Weighted clusters for the spin-1/2 Heisenberg model on a six-coordinated trigonal net, J = (0.5, 1)

Spins 1/2 sit on an infinite six-coordinated trigonal net. Its 3D cell has three sites (A1 to A3), and A1(1,0,0) is A1 shifted by (1,0,0) cells. Each cell's nine bonds form two symmetry classes:
class 1, J₁ = 0.5: A1–A1(1,0,0), A2–A2(0,0,1), A3–A3(0,1,0) (making chains)
class 2, J₂ = 1: A1–A2, A1–A2(−1,0,1), A1–A3, A1–A3(−1,1,0), A2–A3, A2–A3(0,1,−1) (making sheets)
H = Σ J Sᵢ·Sⱼ counts each bond once, with ħ = 1. Bound the ground-state energy per site, e.

Bounds are rounded outwards (lower ones down, upper ones up), and a tiny safety margin can shift even round values. Gaps and percentages come from the printed numbers.

Let c₁, c₂ be the means of ⟨S·S⟩ over each class. Then e = 0.5 c₁ + 2c₂. Adding angular momenta shows 2c₁ + 4c₂ ≥ −2 on a six-arm star (A1, A2, A3, A1(1,0,0), A1(−1,0,0), A2(−1,0,1), A3(−1,1,0)) and 3c₂ ≥ −3/4 on a triangle (A1, A2, A3). Multiplying by 0.25 and 1/3 and summing gives e ≥ −0.7500.

Any state bounds e from above. These repeat a unit along the given cell vectors, perhaps with commuting or disjoint gates on top, so that interval arithmetic can evaluate them on the infinite lattice.
optimized unit | repeated by | e ≤
six unentangled spins | (1,−1,0) (0,1,1) (0,1,−1) | −0.375 + 10⁻⁶
six spins with 18 commuting gates exp(−iθSᶻSᶻ), one a bond, in local axes | (1,−1,0) (0,1,1) (0,1,−1) | −0.4851
one 12-site cluster | (1,1,−1) (1,−1,1) (1,−1,−1) | −0.4516
one 12-site cluster joined by three 4-site gates | (1,1,−2) (1,−1,0) (0,1,1) | −0.4867

For Anderson's cluster bound, spread one cell's total couplings, 1.5 for c₁ and 6 for c₂, over the matching terms in a cluster, to make an operator W. Averaged over its symmetry copies, ⟨W⟩ = 3e in the ground state, so e ≥ λ/3 for its lowest eigenvalue λ. The weights can be tuned, and other terms added with weights that cancel over equivalent places, since neither changes that average. These are six of 50 clusters tried with tuned weights, each the best trade-off of bound and simplicity in its size range, except II, picked as a weaker contrast:
I, A1 with five of its six neighbours: A1, A1(−1,0,0), A2, A3, A2(−1,0,1), A3(−1,1,0)
II, a class-2 triangle with three of its twelve neighbours: A1, A2, A3, A1(1,0,0), A2(0,0,1), A3(0,1,0)
III, A1 with its six neighbours: A1, A1(1,0,0), A1(−1,0,0), A2, A3, A2(−1,0,1), A3(−1,1,0)
IV, A1 with its six neighbours and four further sites: A1, A1(1,0,0), A1(−1,0,0), A2, A3, A2(−1,0,1), A3(−1,1,0), A2(1,0,0), A3(1,0,0), A2(−2,0,1), A3(−2,1,0)
V, a class-2 triangle with ten of its twelve neighbours: A1, A2, A3, A1(1,0,0), A2(0,0,1), A3(0,1,0), A1(−1,0,0), A1(1,−1,0), A1(1,0,−1), A2(0,−1,1), A3(0,1,−1), A2(−1,0,1), A3(−1,1,0)
VI, A1 with its six neighbours and eight further sites: A1, A1(1,0,0), A1(−1,0,0), A2, A3, A2(−1,0,1), A3(−1,1,0), A2(−1,0,0), A2(0,0,1), A3(−1,0,0), A3(0,1,0), A2(1,0,0), A3(1,0,0), A2(−2,0,1), A3(−2,1,0)

The table has certified lower bounds on e, with the number of free weights in brackets. The gap is from a row's best bound to the best trial state's energy, relative to that energy's magnitude, 0.4867.
cluster | sites | bonds by class | equal weights | tuned weights | added pair terms | added four-site terms | gap | seconds
I | 6 | 1+6 | −0.8751 | −0.6539 (3) | none free | −0.6539 (6) | 34% | <0.1
II | 6 | 3+6 | −0.7354 | none free | none free | none free | 51% | <0.1
III | 7 | 2+6 | −0.7501 | −0.5987 (1) | none free | none free | 23% | <0.1
IV | 11 | 2+12 | −0.7501 | −0.5979 (3) | −0.5978 (4) | −0.5978 (12) | 23% | 0.3
V | 13 | 4+15 | −0.7174 | −0.5919 (10) | −0.5844 (28) | not run | 20% | 3
VI | 15 | 6+18 | −0.6929 | −0.5930 (6) | −0.5834 (13) | not run | 20% | 9
On VI, tuned weights close 48% of the gap from −0.6929 and added pair terms 4.7%.

Number the sites of V from 1 to 13. Each row's terms share its weight evenly.
for | terms | equal weight | mean in a ground state of that W | tuned weight
c₁ | 1–4 | 0.375 | −0.461 | 0.696
c₁ | 1–7 | 0.375 | −0.417 | 0.672
c₁ | 2–5, 3–6 | 0.75 | −0.582 | 0.132
c₂ | 1–2, 1–3 | 0.8 | −0.172 | 2.123
c₂ | 1–12, 1–13 | 0.8 | 0.000 | 1.881
c₂ | 2–3 | 0.4 | −0.243 | 0.682
c₂ | 2–9, 3–8 | 0.8 | 0.000 | 0.242
c₂ | 2–11, 3–10 | 0.8 | 0.000 | 0.242
c₂ | 4–5, 4–6 | 0.8 | −0.193 | 0.131
c₂ | 5–6 | 0.4 | −0.243 | 0.051
c₂ | 8–10, 9–11 | 0.8 | −0.750 | 0.138
c₂ | 12–13 | 0.4 | −0.750 | 0.51
Equal weights let c₂ be −0.750 on 12–13 but 0.000 on the equivalent 2–11. Tuning gives these two terms the weights 0.51 and 0.12, and both means become −0.212 in a mixture of the tuned W's lowest states. For total Sᶻ = 1/2, 3/2, 5/2, 7/2, 9/2, W's lowest levels are −1.7763, −1.7763, −1.7474, −1.6685, −1.5719, and no other sector goes below the least of them. With these rounded weights, interval Cholesky factorization proves W ≥ −1.7763, so e ≥ −0.5921. The table's −0.5919 comes from a separate certificate, with the weights tuned to seven decimals.

That optimum still tells apart operators that the lattice makes equivalent. Added terms equalize the set below, the best of up to four tried, using three of the 18 further free weights.
added terms | mean beforehand | weight
S·S on 1–5, 1–6 | 0.124 | −0.398
S·S on 2–4, 3–4 | 0.129 | 0.368
S·S on 2–6, 3–5 | 0.061 | −0.471
S·S on 7–12, 7–13 | 0.133 | 0.501
The twelve earlier weights are now 0.74, 0.76, 0, 2.378, 2.072, 0.546, 0.164, 0.164, 0.103, 0.03, 0.107, 0.436. With this rounding, W ≥ −1.7574, so e ≥ −0.5858, a gain of 0.0063. The table's −0.5844 comes from a separate certificate, with all 28 free weights tuned to seven decimals.

The best lower bound is the table's entry for VI with added pair terms, whose certificate isn't printed. So −0.5834 ≤ e ≤ −0.4867, which is 0.1117 to 0.2084 below the unentangled state's −0.375. Diagonalizing 18 sites with periods (2,−1,0) (1,1,0) (0,1,−2) gives an uncertified −0.4817, which the upper bound rules out for the infinite lattice.
uncertified mean | optimum of cluster VI | best trial state | difference × coefficient in e
c₁ | −0.3031 | −0.2292 | 0.0370
c₂ | −0.2159 | −0.1860 | 0.0598
The last column adds up to 0.0968, which differs from cluster VI's gap of 0.0967 owing to rounding.

Retuning cluster V, without added terms, at other values of J₁ gives these bounds, beside its uncertified means:
J₁ | e ≥ | c₁ | c₂
−0.1 | −0.4845 | 0.14 | −0.24
0.1 | −0.4827 | −0.15 | −0.23
0.3 | −0.5291 | −0.29 | −0.22
0.7 | −0.6625 | −0.37 | −0.20
0.9 | −0.7404 | −0.41 | −0.19
1.3 | −0.9097 | −0.44 | −0.17
Used as a trial state at another J₁, the original ground state has energy e + (c₁)(J₁ − 0.5), which can't be below that row's bound. Since e ≤ −0.4867, J₁ = 1.3 gives c₁ ≥ (−0.9097 + 0.4867)/0.8 ≥ −0.529 and J₁ = 0.1 gives c₁ ≤ (−0.4827 + 0.4867)/(−0.4) ≤ −0.010.